³⁰P in the d5/2–s1/2–d3/2 shell model with a surface delta force, spin 2

³⁰P is modelled as seven protons and seven neutrons outside an inert ¹⁶O core, in the finite basis of the orbits 0d5/2, 1s1/2 and 0d3/2 at ε = 0, 0.9 and 5.1 MeV. They interact only through the surface delta force −4πA δ(Ω₁₂), with all radial integrals set to 1 and A = 1.2 MeV for pairs of isospin 0 and 1 MeV for isospin 1. Bound E, the lowest of the 10,286 levels with spin I = 2.

Bounds are rounded outwards (lower ones down, upper ones up). Gaps come from the printed numbers, and each set of other percentages is rounded to sum to 100%, counting any unlisted rest.

Diagonal elements of the interaction V, in MeV:
d5/2–d5/2, J = 0…5: −3.00, −1.95, −0.69, −1.10, −0.29, −1.71
d5/2–s1/2, J = 2, 3: −0.96, −2.40 (T = 0) and −1.20, 0 (T = 1)
d5/2–d3/2, J = 1…4: −4.32, −1.71, −0.89, −1.71 (T = 0) and 0, −0.34, 0, −1.14 (T = 1)
s1/2–s1/2, J = 0, 1: −1.00, −1.20
s1/2–d3/2, J = 1, 2: −2.40, −1.44 (T = 0) and 0, −0.80 (T = 1)
d3/2–d3/2, J = 0…3: −2.00, −1.44, −0.40, −1.44
Between J = 0 pairs in d5/2, s1/2, d3/2, V ≈ [−3.00, −1.73, −2.45; −1.73, −1.00, −1.41; −2.45, −1.41, −2.00].

Average over all determinants of protons (d5/2)⁶ (s1/2)¹, neutrons (d5/2)⁶ (s1/2)¹. Pair counts times means of the unrounded V, isospin 0 then 1, are 21·(−1.543) + 45·(−0.600) for d5/2–d5/2, 6·(−1.800) + 18·(−0.500) for d5/2–s1/2 and 0.75·(−1.200) + 0.25·(−1.000) for s1/2–s1/2. With Σε = 1.8, this centroid, taken without regard to spin, is −78.55.

H is the sum over 91 pairs of V + (ε₁ + ε₂)/13, whose lowest eigenvalues, with their (J, T), are at least −6.922 (1, 0), −5.736 (0, 1), −4.013 (3, 0), −3.780 (2, 0), −3.626 (1, 0) and −3.186 (2, 1). So E ≥ 91·(−6.922) ≥ −629.91. By Yang's bound one pair state holds at most 14·12/(2·24) = 7/2 pairs, so filling the multiplets gives E ≥ (21/2)·(−6.922) + (21/2)·(−5.736) + (49/2)·(−4.013) + (35/2)·(−3.780) + (21/2)·(−3.626) + (35/2)·(−3.186) ≥ −391.21.

Minimizing ⟨H⟩ over two-body density matrices that obey necessary conditions gives a lower bound. Coupled to good angular momentum, the matrix has 63 entries, with ⟨I²⟩ = 6 (which fixes the spin only on average). D, Q and G require ⟨O†O⟩ ≥ 0 for O = aa, a†a† and a†a, and T1 and T2 require ⟨O†O + OO†⟩ ≥ 0 for a†a†a† and a†a†a, in blocks labelled by the rank and isospin of O. Where a row's optimum clearly violates a block not yet imposed, one is named.
conditions | blocks, largest size | E ≥ | gap | violated eigenvalue | time
D | 10, 5 | −458.60 | 3826% | G(0, 1): −9.2 | 40 ms
DQ | 20, 5 | −247.46 | 1645% | G(0, 1): −4.0 | 50 ms
DG | 22, 8 | −104.53 | 168% | Q(3, 0): −0.18 | 90 ms
DQG | 32, 8 | −102.21 | 144% | T2(5/2, 1/2): −0.19 | 90 ms
+T1 | 45, 22 | −101.72 | 139% | T2(5/2, 1/2): −0.16 | 0.2 s
+T2 | 60, 66 | −96.22 | 83% | – | 1 s
From above, diagonalization (60,170 states, 20 s) gives −88.23. So −96.22 ≤ E ≤ −88.23 MeV, with the lower bound from the +T2 row, whose own certificate isn't printed. Gaps to that upper bound are shares of 9.68 MeV, the trial state's gain below the centroid.

In the trial state, the DQG certificate's squares make up its gap of 13.98 MeV (G 90%, Q 10%). Of its 12 G blocks, these matter most. Listed, from unrounded values, are the lowest eigenvalue at the DQ optimum, the MeV lost if the block is dropped, its squares' value in the trial state, and the main transitions in its leading square.
block | eigenvalue | loss | value | transitions
(0, 1) | −4.00 | 16 | 0.05 | 52% d5/2→d5/2, 38% d3/2→d3/2, 10% s1/2→s1/2
(1, 0) | −1.35 | 11 | 1.46 | 52% d3/2→d5/2, 20% d3/2→d3/2, 15% d5/2→d3/2
(2, 1) | −2.68 | 11 | 1.68 | 28% d3/2→s1/2, 28% s1/2→d5/2, 23% d3/2→d5/2
(1, 1) | −1.36 | 9.7 | 3.59 | 42% d3/2→d5/2, 24% d5/2→d5/2, 16% d5/2→d3/2
(3, 0) | −1.70 | 3.7 | 2.47 | 42% d3/2→d5/2, 19% d3/2→d3/2, 17% d5/2→d3/2
(3, 1) | −0.91 | 2.2 | 2.11 | 30% s1/2→d5/2, 28% d5/2→s1/2, 24% d5/2→d5/2
(2, 0) | −2.68 | 2.0 | 1.25 | 37% d3/2→d5/2, 25% d3/2→s1/2, 17% s1/2→d3/2

The orbits' occupations (uncertified), and the number of pairs in the fullest J = 0 isotriplet:
optimum | d5/2 | s1/2 | d3/2 | pairs
DQ | 6.34 | 2.00 | 5.66 | 1.25
DQG | 7.79 | 2.52 | 3.70 | 2.50
+T1 | 7.95 | 2.67 | 3.38 | 2.67
+T2 | 8.85 | 2.79 | 2.36 | 2.67
diagonalization | 8.73 | 2.62 | 2.64 | 2.11

With ⟨H⟩ ≤ −88.23 added, the last rung proves that the lowest state has, on average, 6.25 to 11.27 nucleons in d5/2, 0.54 to 3.98 in s1/2 and 0.26 to 5.12 in d3/2. So d5/2 holds at least 0.73 fewer than the 12 of simple filling.